Three-index conditions on a few orbitals: quintet OsS at 3.6 Å, (12e, 9o)

The bond is stretched from 2.11 to 3.6 Å. H is the Coulomb Hamiltonian of 12 electrons in the 9 natural orbitals of a ⁵A₁ CASSCF/def2-SVP (core potential on Os) solution, with 10 inner orbitals (6 a₁, 2 b₁, 2 b₂) kept full. This finite model is defined by its integrals in double precision, and its lower bounds say nothing about the continuum.

Orbitals (C2v labels; main atomic weights):
1 (b₂): Os 5dπ
2 (a₁): Os 6sσ
3 (b₁): S 3pπ
4 (a₁): σ; Os 5d 50%, S 3p 48%
5 (b₁): Os 5dπ
6 (a₂): Os 5dδ
7 (b₂): S 3pπ
8 (a₁): Os 5dδ
9 (a₁): σ*; Os 5d 50%, S 3p 48%

The determinant Φ with occupations |222211110⟩ and unpaired spins up lies at −486.9995 hartree. E is H's lowest quintet eigenvalue, in millihartree (mEh) from there, and −E will be called the correlation energy. On which orbitals must T1 and T2′ be imposed to mend the DQG lower bound?

Energy bounds are rounded outwards (lower ones down, upper ones up). The gaps and percentages that follow come from the printed numbers.

⟨H⟩ is linear in the one- and two-electron density matrices (the moments), so its minimum under conditions that every state obeys is a lower bound, here certified in interval arithmetic. The minimizing moments are called the optimum. With annihilators a, occupations n = a†a and their total N, ⟨B†B⟩ ≥ 0 for any linear combination B of monomials aa (D), a†a† (Q) or a†a (G). For aaa (T1) or a†aa (T2), the three-electron terms cancel in ⟨B†B + BB†⟩ ≥ 0. T2′ is ⟨B†B + CC†⟩ ≥ 0, where C is of type a†aa and B adds single annihilators to it. The moments are averaged over the quintet (Ψ's below, too), and obey the sum rules ⟨S²⟩ = 6 and ⟨X(N − 12)⟩ = 0 for X = 1 or a†a.

Full CI (270 ⁵A₁ functions) gives a state Ψ with the leading weights |222111111⟩ 0.611, |222211110⟩ 0.233, |222011112⟩ 0.151, |212111112⟩ 0.0012, |212211111⟩ 0.00094, |121212111⟩ 0.00061 and occupations 1.997, 1.997, 1.997, 1.085, 1.002, 1.001, 1.001, 1.000, 0.919. With such a weight, Φ may lie well above the Hartree–Fock determinant, which would make relative gaps look smaller. Another quintet lies only about 2.8 mEh higher, so an optimum may resemble a mixture of states more than Ψ. Ψ proves E ≤ −186.58 and is numerically exact, so a lower bound's gap to that is its own slack. DQG gives E ≥ −213.4 in 0.5 s, a gap of 26.82 mEh, or 14% of the correlation energy.

Restricted to k orbitals, T1 and T2′ are matrices with one row for each operator, or k(2k² − k + 1) spin-adapted rows. The DQG optimum, with (uncertified) occupations 1.260, 1.889, 1.794, 1.347, 1.172, 1.189, 1.196, 1.187, 0.966, violates them by over 10⁻⁵ on 1 of the 36 pairs, 9 of the 84 triples and 46 of the 126 quadruples of orbitals. An eigenvalue is the least value of a condition's mean square over B with coefficients of norm 1. Each line below adds the conditions on one of the most violated sets to DQG, or on all sets of a size at once, as separate matrices.
orbitals | rows | lowest eigenvalue | E ≥ | DQG gap closed
{4,9} | 14 | −0.027 | −213.3 | 0.4%
{1,4,7} | 48 | −0.060 | −213.3 | 0.4%
{2,4,9} | 48 | −0.041 | −213.2 | 0.7%
{4,8,9} | 48 | −0.030 | −213.3 | 0.4%
{1,4,7,8} | 116 | −0.11 | −213.3 | 0.4%
{1,4,7,9} | 116 | −0.10 | −213.1 | 1.1%
{1,2,4,7} | 116 | −0.076 | −213.3 | 0.4%
{1,4,6,7} | 116 | −0.064 | −213.3 | 0.4%
all pairs | 504 | – | −213.3 | 0.4%
all triples | 4032 | – | −213.2 | 0.7%

Now grow the best of those quadruples, 1 [Os 5dπ], 4 [σ], 7 [S 3pπ] and 9 [σ*], by adding each time the orbital that exposes the lowest eigenvalue. The DQG optimum violates T1 on the set. For B = a₉↓a₉↑a₄↑ (braces are anticommutators), {B†, B} = n₄↑n₉↑n₉↓ + (1−n₄↑)(1−n₉↑)(1−n₉↓) = 1 − n₄↑ − n₉↑ − n₉↓ + n₄↑n₉↑ + n₄↑n₉↓ + n₉↑n₉↓ has the mean 0.001 in Ψ, but −0.022 in that optimum.
The DQG optimum violates T2′ on the set. Take B₁ = a†₁↓a₄↓a₄↑, B₂ = a†₇↓a₉↓a₉↑, B₃ = a†₇↑a₉↑a₄↑ and B₄ = a†₇↓a₉↓a₄↑, with {B₁†, B₂} = 0.
rounded mean of | Ψ | DQG
{B₁†, B₁} = (1−n₁↓)n₄↑n₄↓ + n₁↓(1−n₄↑)(1−n₄↓) = n₁↓ − n₁↓n₄↑ − n₁↓n₄↓ + n₄↑n₄↓ | 0.151 | 0.351
{B₂†, B₂} = (1−n₇↓)n₉↑n₉↓ + n₇↓(1−n₉↑)(1−n₉↓) | 0.193 | 0.207
{B₃†, B₃} = n₄↑(1−n₇↑)n₉↑ + (1−n₄↑)n₇↑(1−n₉↑) | 0.171 | 0.117
{B₄†, B₄} = n₄↑(1−n₇↓)n₉↓ + (1−n₄↑)n₇↓(1−n₉↓) | 0.105 | 0.088
{B₁†, B₃} = [n₄↑ + (1−n₄↑)]a†₄↓a†₇↑a₉↑a₁↓ = a†₄↓a†₇↑a₉↑a₁↓ | 0.000 | 0.017
{B₁†, B₄} = [n₄↑ + (1−n₄↑)]a†₄↓a†₇↓a₉↓a₁↓ = a†₄↓a†₇↓a₉↓a₁↓ | 0.001 | 0.071
{B₂†, B₃} = −[n₉↑ + (1−n₉↑)]a†₇↑a†₉↓a₇↓a₄↑ = −a†₇↑a†₉↓a₇↓a₄↑ | 0.131 | 0.095
{B₂†, B₄} = [(1−n₇↓)n₉↓ − n₇↓(1−n₉↓)]a†₉↑a₄↑ = −(n₇↓ − n₉↓)a†₉↑a₄↑ | 0.068 | 0.066
{B₃†, B₄} = −[n₄↑ + (1−n₄↑)]a†₇↓a†₉↑a₉↓a₇↑ = −a†₇↓a†₉↑a₉↓a₇↑ | −0.032 | −0.042
For B = B₁ + 2B₂ − 3B₃ − 3B₄, the last column gives ⟨B†B + BB†⟩ = 0.351 + 4×0.207 + 9×0.117 + 9×0.088 − 6×0.017 − 6×0.071 − 12×0.095 − 12×0.066 − 18×0.042 = −0.192, against 0.437 in Ψ. With 116 rows on {1,4,7,9} (0.6 s), E ≥ −213.1: 1.1% of the DQG gap is closed.

Adding orbital 2, 3, 5, 6 or 8 would expose an eigenvalue of −0.048, −0.022, −0.023, −0.0034 or −0.077, so 8 [Os 5dδ] is next. The previous optimum violates T1 on the enlarged set. Take B₁ = a₈↑a₄↓a₄↑, B₂ = a₉↓a₉↑a₈↑, B₃ = a₉↑a₄↓a₄↑ and B₄ = a₉↓a₉↑a₄↑.
rounded mean of | Ψ | optimum
{B₁†, B₁} = n₄↑n₄↓n₈↑ + (1−n₄↑)(1−n₄↓)(1−n₈↑) = 1 − n₄↑ − n₄↓ − n₈↑ + n₄↑n₄↓ + n₄↑n₈↑ + n₄↓n₈↑ | 0.1930 | 0.3691
{B₂†, B₂} = n₈↑n₉↑n₉↓ + (1−n₈↑)(1−n₉↑)(1−n₉↓) | 0.1930 | 0.2275
{B₃†, B₃} = n₄↑n₄↓n₉↑ + (1−n₄↑)(1−n₄↓)(1−n₉↑) | 0.0011 | 0.1262
{B₄†, B₄} = n₄↑n₉↑n₉↓ + (1−n₄↑)(1−n₉↑)(1−n₉↓) | 0.0010 | 0.0067
{B₁†, B₂} = [n₈↑ + (1−n₈↑)]a†₄↑a†₄↓a₉↓a₉↑ = a†₄↑a†₄↓a₉↓a₉↑ | −0.1874 | −0.1983
{B₁†, B₃} = [n₄↑n₄↓ − (1−n₄↑)(1−n₄↓)]a†₈↑a₉↑ = −(1 − n₄↑ − n₄↓)a†₈↑a₉↑ | 0.0007 | −0.0078
{B₁†, B₄} = [n₄↑ + (1−n₄↑)]a†₄↓a†₈↑a₉↓a₉↑ = a†₄↓a†₈↑a₉↓a₉↑ | 0.0000 | −0.0059
{B₂†, B₃} = −[n₉↑ + (1−n₉↑)]a†₈↑a†₉↓a₄↓a₄↑ = −a†₈↑a†₉↓a₄↓a₄↑ | −0.0008 | 0.0032
{B₂†, B₄} = [n₉↑n₉↓ − (1−n₉↑)(1−n₉↓)]a†₈↑a₄↑ = −(1 − n₉↑ − n₉↓)a†₈↑a₄↑ | 0.0000 | −0.0149
{B₃†, B₄} = −[n₄↑n₉↑ − (1−n₄↑)(1−n₉↑)]a†₄↓a₉↓ = (1 − n₄↑ − n₉↑)a†₄↓a₉↓ | −0.0006 | 0.0258
For B = B₁ + 2B₂ − 2B₃ + 11B₄, the last column gives ⟨B†B + BB†⟩ = 0.3691 + 4×0.2275 + 4×0.1262 + 121×0.0067 − 4×0.1983 + 4×0.0078 − 22×0.0059 − 8×0.0032 − 44×0.0149 − 44×0.0258 = −0.1136, against 0.3708 in Ψ. With 230 rows on {1,4,7,8,9} (0.8 s), E ≥ −212.9: 1.9% of the DQG gap is closed.

Adding orbital 2, 3, 5 or 6 would expose an eigenvalue of −0.050, −0.012, −0.019 or −0.016, so 2 [Os 6sσ] is next. The previous optimum violates T1 on the enlarged set. Take B₁ = a₉↓a₉↑a₂↑ and B₂ = a₉↓a₉↑a₄↑.
rounded mean of | Ψ | optimum
{B₁†, B₁} = n₂↑n₉↑n₉↓ + (1−n₂↑)(1−n₉↑)(1−n₉↓) = 1 − n₂↑ − n₉↑ − n₉↓ + n₂↑n₉↑ + n₂↑n₉↓ + n₉↑n₉↓ | 0.152 | 0.229
{B₂†, B₂} = n₄↑n₉↑n₉↓ + (1−n₄↑)(1−n₉↑)(1−n₉↓) | 0.001 | 0.007
{B₁†, B₂} = [n₉↑n₉↓ − (1−n₉↑)(1−n₉↓)]a†₂↑a₄↑ = −(1 − n₉↑ − n₉↓)a†₂↑a₄↑ | 0.008 | 0.063
In the last column the cross term's size exceeds the Cauchy–Schwarz limit √(0.229×0.007) = 0.040. For B = B₁ − 3B₂, ⟨B†B + BB†⟩ = 0.229 + 9×0.007 − 6×0.063 = −0.086, against 0.113 in Ψ. With 402 rows on {1,2,4,7,8,9} (1.6 s), E ≥ −212.1: 4.8% of the DQG gap is closed.

Adding orbital 3, 5 or 6 would expose an eigenvalue of −0.017, −0.032 or −0.025, so 5 [Os 5dπ] is next. With 644 rows on {1,2,4,5,7,8,9} (2.2 s), E ≥ −211.6: 6.7% of the DQG gap is closed.

Adding orbital 3 or 6 would expose an eigenvalue of −0.10 or −0.11, so 6 [Os 5dδ] is next. With 968 rows on {1,2,4,5,6,7,8,9} (4.0 s), E ≥ −203.58: 37% of the DQG gap is closed.

Orbital 3 [S 3pπ] comes last. The previous optimum violates T2′ on the enlarged set. Take B₁ = a†₃↓a₆↓a₁↑, B₂ = a†₈↓a₁↓a₁↑, B₃ = a†₃↓a₆↑a₁↓ and B₄ = a†₄↓a₆↓a₆↑, with {B₂†, B₄} = 0.
rounded mean of | Ψ | optimum
{B₁†, B₁} = n₁↑(1−n₃↓)n₆↓ + (1−n₁↑)n₃↓(1−n₆↓) = n₃↓ − n₁↑n₃↓ + n₁↑n₆↓ − n₃↓n₆↓ | 0.0007 | 0.1943
{B₂†, B₂} = n₁↑n₁↓(1−n₈↓) + (1−n₁↑)(1−n₁↓)n₈↓ | 0.4988 | 0.1179
{B₃†, B₃} = n₁↓(1−n₃↓)n₆↑ + (1−n₁↓)n₃↓(1−n₆↑) | 0.0007 | 0.0807
{B₄†, B₄} = (1−n₄↓)n₆↑n₆↓ + n₄↓(1−n₆↑)(1−n₆↓) | 0.0003 | 0.0611
{B₁†, B₂} = −[n₁↑ + (1−n₁↑)]a†₆↓a†₈↓a₃↓a₁↓ = −a†₆↓a†₈↓a₃↓a₁↓ | 0.0005 | 0.0525
{B₁†, B₃} = [(1−n₃↓) + n₃↓]a†₁↑a†₆↓a₆↑a₁↓ = a†₁↑a†₆↓a₆↑a₁↓ | 0.0002 | 0.0944
{B₁†, B₄} = [n₆↓ + (1−n₆↓)]a†₁↑a†₄↓a₆↑a₃↓ = a†₁↑a†₄↓a₆↑a₃↓ | 0.0000 | −0.0297
{B₂†, B₃} = [n₁↓ + (1−n₁↓)]a†₁↑a†₃↓a₈↓a₆↑ = a†₁↑a†₃↓a₈↓a₆↑ | −0.0003 | −0.0261
{B₃†, B₄} = −[n₆↑ + (1−n₆↑)]a†₁↓a†₄↓a₆↓a₃↓ = −a†₁↓a†₄↓a₆↓a₃↓ | 0.0000 | 0.0236
For B = B₁ − B₂ − 2B₃ + B₄, the last column gives ⟨B†B + BB†⟩ = 0.1943 + 0.1179 + 4×0.0807 + 0.0611 − 2×0.0525 − 4×0.0944 − 2×0.0297 − 4×0.0261 − 4×0.0236 = −0.0447, against 0.4996 in Ψ. With 1,386 rows on {1,2,3,4,5,6,7,8,9} (6.8 s), E ≥ −200.74: 47% of the DQG gap is closed, and 14.16 mEh (7.6% of the correlation energy) is left.

So 8 of the 9 orbitals, with 70% of the rows, bring 78% of what all 9 gain.